C–H stretches of N-chloromethylamine with 3 quanta

In N-chloromethylamine (SMILES CNCl), take 3 C–H bonds that share their C atom, namely those of the CH₃ group, and no other motion. With Δrᵢ a bond's extension and Morse parameters a = (1.93, 1.93, 1.98) Å⁻¹, let xᵢ = aᵢΔrᵢ ∈ ℝ, pᵢ = −i∂/∂xᵢ and yᵢ = 1 − exp(−xᵢ). Masses, angles and B3LYP/def2-SVP force constants, rounded, give in cm⁻¹

H = 67.5(p₁² + p₂²) + 71.1p₃² − 3.24p₁p₂ − 3.41p₁p₃ − 3.47p₂p₃ + 36100y₁² + 35400y₂² + 32300y₃² + 250y₁y₂ + 500y₁y₃ + 370y₂y₃.

With eigenvalues E₀ ≤ E₁ ≤ … counted by multiplicity, enclose the cluster E₁₀ to E₁₉, in which the bonds share 3 quanta. All claims are about this model, not about experiment.

Bounds, including derived ones and the highest Ritz value, are rounded outwards (lower ones down, upper ones up), and the fraction paid for each cross term is rounded up (even if exact). Percentages come from the printed numbers.

Uncoupled, the Morse levels are 3122.019(v + ½) − 67.5(v + ½)² for bond 1, 3091.602(v + ½) − 67.5(v + ½)² for bond 2 and 3030.861(v + ½) − 71.1(v + ½)² for bond 3. In products of those states the cluster's diagonal energies are 13129.6 for |300⟩; 13370.0 for |210⟩; 13303.4 for |201⟩; 13339.4 for |120⟩; 13408.0 for |111⟩; 13198.0 for |102⟩; 13037.9 for |030⟩; 13241.8 for |021⟩; 13166.9 for |012⟩; 12813.3 for |003⟩. Moving one quantum gives elements such as ⟨300|H|210⟩ = −48.0, ⟨300|H|201⟩ = −40.0, ⟨210|H|201⟩ = −27.9, ⟨210|H|120⟩ = −55.5 and ⟨210|H|111⟩ = −33.9; for harmonic bonds 1 and 2 with a single quantum it would be −1.62·23.01 + 125/23.01 = −31.8, where 23.01 is the geometric mean of √(36100/67.5) and √(35400/67.5). The eigenvalues of this block are the usual local-mode estimate, and are not bounds.

To count levels, pay for each cross term out of its two squares (2|ab| ≤ a² + b²). That leaves (0.95, 0.949, 0.949) of the pᵢ² terms and (0.988, 0.99, 0.986) of the yᵢ² terms, so H is at least a sum of Morse oscillators with levels 3024.654(v + ½) − 64.125(v + ½)² for bond 1, 2996.638(v + ½) − 64.0575(v + ½)² for bond 2 and 2931.822(v + ½) − 67.4739(v + ½)² for bond 3. It gives E₁₀ ≥ 12413.4, which is 386 too low. But it has just 20 states with at most 3 quanta, and the lowest of the others, |004⟩, proves E₂₀ ≥ 14805.4.

That is 1358 above the highest Ritz value in those 20 products, 13446.95, so Temple's inequality, with that Ritz vector's variance, gives E₁₉ ≥ 13436.04. For the other levels it would divide by spacings inside the cluster. Lehmann's method needs only the outer gap: if (H − λ)(H − 14805.4) is negative on a j-dimensional space, then E_(20−j) > λ. The table gives the distance between Lehmann's and Ritz's bounds before rounding (but with their floating-point margins), for three levels and for the widest in the cluster, which is also given relative to the cluster's spread of 645.

quanta in the basis | functions | E₀ | E₁₀ | E₁₉ | widest | widest/spread | time
≤ 3 | 20 | 0.0047 | 9.7 | 11 | 16 | 2.5% | 60 ms
≤ 5 | 56 | 6.3×10⁻⁵ | 1.6 | 1.6 | 2.5 | 0.39% | 90 ms
≤ 7 | 120 | 2.3×10⁻⁶ | 0.041 | 0.036 | 0.046 | 0.0071% | 200 ms
≤ 9 | 220 | 9.4×10⁻⁷ | 0.0021 | 0.0011 | 0.0021 | 0.00033% | 800 ms

The best enclosures are 4570.24944 ≤ E₀ ≤ 4570.24945 and the following. The last column is the Ritz state's weight on products with all quanta in one bond, uncertified.

level | enclosure | block's eigenvalue | which is | weight
E₁₀ | [12799.2735, 12799.2757] | 12802.58 | too high | 0.97
E₁₁ | [13013.6975, 13013.6991] | 13017.08 | too high | 0.89
E₁₂ | [13099.5789, 13099.5807] | 13103.36 | too high | 0.72
E₁₃ | [13126.2195, 13126.2215] | 13129.91 | too high | 0.22
E₁₄ | [13191.0660, 13191.0675] | 13194.31 | too high | 0.05
E₁₅ | [13258.2208, 13258.2224] | 13261.11 | too high | 0.07
E₁₆ | [13297.6486, 13297.6499] | 13300.59 | too high | 0.04
E₁₇ | [13327.4346, 13327.4359] | 13330.01 | too high | 0.02
E₁₈ | [13420.6001, 13420.6012] | 13422.63 | too high | 0.01
E₁₉ | [13444.3321, 13444.3333] | 13446.66 | too high | 0.01

The same calculation encloses the lower clusters. The lowest 3 levels of a cluster span [137.55, 137.56] with 1 quantum, [187.02, 187.03] with 2 and [300.30, 300.31] with 3. So for these C–H bonds the span provably grows from 1 to 3 quanta.

Gaps and ratios use the printed bounds unless stated. Intermediate decimals and uncertified values are each rounded from full precision.